Two atoms in a one-dimensional trap with a point barrier

Atoms A and B of masses 1 and 2 move on a continuous line, each in a harmonic trap with ħ = ω = 1, at whose centre sits a fixed point barrier C. Pairs repel by gδ(x − x′), with g(AB) = 5, g(AC) = 0.5 and g(BC) = 0.5. E is the third level of odd parity.

Bounds are rounded outwards (lower ones down, upper ones up). Gaps come from the printed numbers.

In mass-scaled coordinates this is a plane oscillator, where a pair of reduced mass μ makes a δ line of strength γ = g√μ: 5√(2/3) = 4.0825 for AB, 0.5√1 = 0.50000 for AC and 0.5√2 = 0.70711 for BC. Each ordering fills a wedge of angle φ, with cos²φ = (2/3) × 1/1² = 2/3 (35.264°) for BAC, cos²φ = (2/3) × 2/2² = 1/3 (54.736°) for ABC and φ = 90° for ACB. Free levels are 2, 2, 4, 4, 4, 4, 6, 6, …, and hard cores on all three pairs give 3 + 180°/90.000° in ACB, so 4 ≤ E ≤ 5.

Weinstein weakens each line by letting it act on only n Hermite modes. With G their free resolvent, each negative eigenvalue of 1/γ + G(ε) is a level lifted above ε. One mode for each line lifts this level by less than 0.01.

Rayleigh–Ritz with polynomials in each wedge's polar coordinates gives upper bounds. Gaps are relative to the shift from 4, about 0.152.
n | trial functions | lower | upper | gap | time
1 | hard cores | 4.00 | 5.00 | 658% | 70 ms
2 | 18 | 4.15 | 4.35 | 132% | 80 ms
4 | 60 | 4.15220 | 4.15257 | 0.24% | 0.11 s
8 | 126 | 4.1522136 | 4.1522155 | 0.0013% | 0.17 s
16 | 270 | 4.15221464 | 4.15221486 | 0.00014% | 0.41 s
So 4.15221464 ≤ E ≤ 4.15221486. Eight modes give 4.135 without AB (whose trial ⟨V⟩ is 0.001), 4.015 without AC (whose trial ⟨V⟩ is 0.127) and 4.051 without BC (whose trial ⟨V⟩ is 0.014).

The same methods enclose the other low levels of this symmetry.
level | free | bounds (lower at n = 8) | all cores hard
lowest | 2 | [2.278492, 2.278495] | 1 + 180°/90.000° ≈ 3.000 in ACB
second | 2 | [3.121355, 3.121399] | 1 + 180°/54.736° ≈ 4.289 in ABC
fourth | 4 | [4.254361, 4.254367] | 1 + 360°/90.000° ≈ 5.000 in ACB
fifth | 4 | [4.832227, 4.832236] | 1 + 180°/35.264° ≈ 6.104 in BAC
sixth | 4 | [5.04840, 5.04856] | 3 + 180°/54.736° ≈ 6.289 in ABC

Scaling all couplings:
g(AB), g(AC), g(BC) | lower at n = 16 | upper
0.5, 0.05, 0.05 | 4.0161038 | 4.0161039
2.5, 0.25, 0.25 | 4.0786269 | 4.0786270
10, 1, 1 | 4.2834364 | 4.2834374
50, 5, 5 | 4.7535956 | 4.7535982